Contact forces on a line: energy bounds for AAABC with masses 2 : 1 : 4

Particles on a continuous line, at zero total momentum, have H = Σpᵢ²/2mᵢ − Σgᵢⱼ δ(xᵢ − xⱼ), with ħ = 1, masses m_A = 2, m_B = 1 and m_C = 4, and couplings g_AA = 2, g_AB = 2, g_AC = 3 and g_BC = 2. Like particles are bosons. Bound the bottom E of the spectrum of AAABC, and test its stability.

Bounds given as decimals are rounded outwards (lower ones down, upper ones up), and decimal values of ε down. Percentages come from the printed numbers.

Pairs. If the kinetic energy is shared out as Σaᵢⱼpᵢⱼ², with pᵢⱼ conjugate to xᵢ − xⱼ, each attractive pair contributes at least −g²/4a. With μ the reduced mass, the naive a = 1/(8μ) drops the pairs' overall motion, and Hall and Post's a = (mᵢ + mⱼ)/(2μΣm) does not. Their optimized version also mixes spectators' momenta into each pᵢⱼ (particles are numbered alphabetically). Percentages are gaps to the best upper bound, relative to its size.
The attractive pairs AA, AB, AC and BC get a = (1/8, 3/16, 3/32, 5/32) and E ≥ 3 × (−8) + 3 × (−16/3) + 3 × (−24) − 32/5 = −592/5 (116%), or a = (2/11, 9/44, 9/44, 25/88) and E ≥ 3 × (−11/2) + 3 × (−44/9) + 3 × (−11) − 88/25 ≥ −67.69 (24%). With p₁₂ = (p₁ − p₂)/2, p₁₄ = (p₁ − p₄)/2 + (13/64)(p₂ + p₃) + (7/32)p₅, p₁₅ = (p₁ − p₅)/2 − (5/28)(p₂ + p₃) − (1/7)p₄ and p₄₅ = (p₄ − p₅)/2 − (9/28)(p₁ + p₂ + p₃), the shares can be a = (0.17281, 0.21981, 0.21937, 0.20038), rounded down, and E ≥ −66.77 (22%).

Orderings. Cut space into the orderings of the particles, and split each contact's g into shares y and y′ for the two orderings that meet there. In one ordering, give the particles numbers u that step up by y from left to right. Completing the squares |∂ᵢΨ + 2mᵢuᵢΨ|², with Σmu shifted to 0, absorbs those shares and leaves the energy ε = −2[Σmu² − (Σmu)²/Σm], so E ≥ min ε. One choice is y = g/2. Another is Barta's, 2mᵢuᵢ = −∂ᵢ ln ψ for ψ = exp(−Σκᵢⱼ|xᵢ − xⱼ|) with κ = μg, and then ε is ψ's local energy. Mirror images are counted together.
Here κ = 2 (AA), 4/3 (AB), 4 (AC) and 8/5 (BC).
ordering | ε for y = g/2 | 2mu from ψ | its ε
AAABC | −576/11 | −28/3, −16/3, −4/3, 12/5, 68/5 | −166/3
AAACB | −543/11 | −28/3, −16/3, −4/3, 52/5, 28/5 | −878/15
AABAC | −742/11 | −28/3, −16/3, −4/15, 4/3, 68/5 | −2362/45
AABCA | −565/11 | −28/3, −16/3, −4/15, 28/5, 28/3 | −2458/45
AACAB | −598/11 | −28/3, −16/3, 12/5, 20/3, 28/5 | −282/5
AACBA | −554/11 | −28/3, −16/3, 12/5, 44/15, 28/3 | −2506/45
ABAAC | −694/11 | −28/3, −44/15, −8/3, 4/3, 68/5 | −2314/45
ABACA | −694/11 | −28/3, −44/15, −8/3, 28/5, 28/3 | −482/9
ACAAB | −598/11 | −28/3, −28/5, 8/3, 20/3, 28/5 | −814/15
BAAAC | −598/11 | −28/5, −20/3, −8/3, 4/3, 68/5 | −782/15
Halving is limited by AABAC, where u = (0, 1, 2, 3, 9/2) and E ≥ −2[105 − 28²/11] = −742/11 (23%). Barta's choice is limited by AAACB, and gives E ≥ −878/15 (6.8%).

Best shares. Maximizing min ε, with y + y′ ≥ g at each contact, is a convex problem, whose solution is rounded here. The last column compares its multipliers with the orderings' probabilities in the best one-term trial state shown below, each rounded so that they add up to 1.
ordering | y | ε | probability
AAABC | 1, 1, 1.395, 0.642 | −54.81 | 0.051 / 0.051
AAACB | 1, 1, 1.564, 1.358 | −54.81 | 0.133 / 0.125
AABAC | 1, 1.106, 0.605, 1.4 | −54.83 | 0.053 / 0.055
AABCA | 1, 1.174, 0.886, 1.6 | −54.82 | 0.079 / 0.080
AACAB | 1, 1.553, 1.436, 1.048 | −54.83 | 0.168 / 0.162
AACBA | 1, 1.593, 1.114, 0.952 | −54.83 | 0.098 / 0.097
ABAAC | 0.841, 0.894, 1, 1.422 | −54.82 | 0.062 / 0.066
ABACA | 0.89, 0.826, 1.407, 1.578 | −54.83 | 0.093 / 0.096
ACAAB | 1.547, 1.447, 1, 1.11 | −54.83 | 0.159 / 0.159
BAAAC | 1.159, 1, 1, 1.453 | −54.82 | 0.104 / 0.109
So E ≥ −54.83, and with six decimals in y, E ≥ −54.820 (0.029%, 0.1 s).

Upper bounds. The state exp(−Σ c × gap between neighbours) is continuous if each rate c depends only on the two groups that the gap separates, and an ordering then has weight Π1/c, as does its mirror image.
Barta's ψ has c = 28/3 (A|AABC), 28/5 (B|AAAC), 68/5 (C|AAAB), 44/3 (AA|ABC), 184/15 (AB|AAC), 224/15 (AC|AAB) and 16 (BC|AAA), and the weighted mean of its ε gives E ≤ −54.77. A sum of six such terms gives −54.804 (3.1 s).

Result. The same method bounds the fragments, whose energies are the break-up thresholds. For the whole cluster, −54.820 ≤ E ≤ −54.804. The thresholds obey E(AAAC) ≥ −38.000, E(AABC) ≥ −28.190, E(AAC) + E(AB) ≥ −19.334 and E(AAAB) ≥ −16.592, and the rest are no lower than the last, so AAABC is stable by at least 16.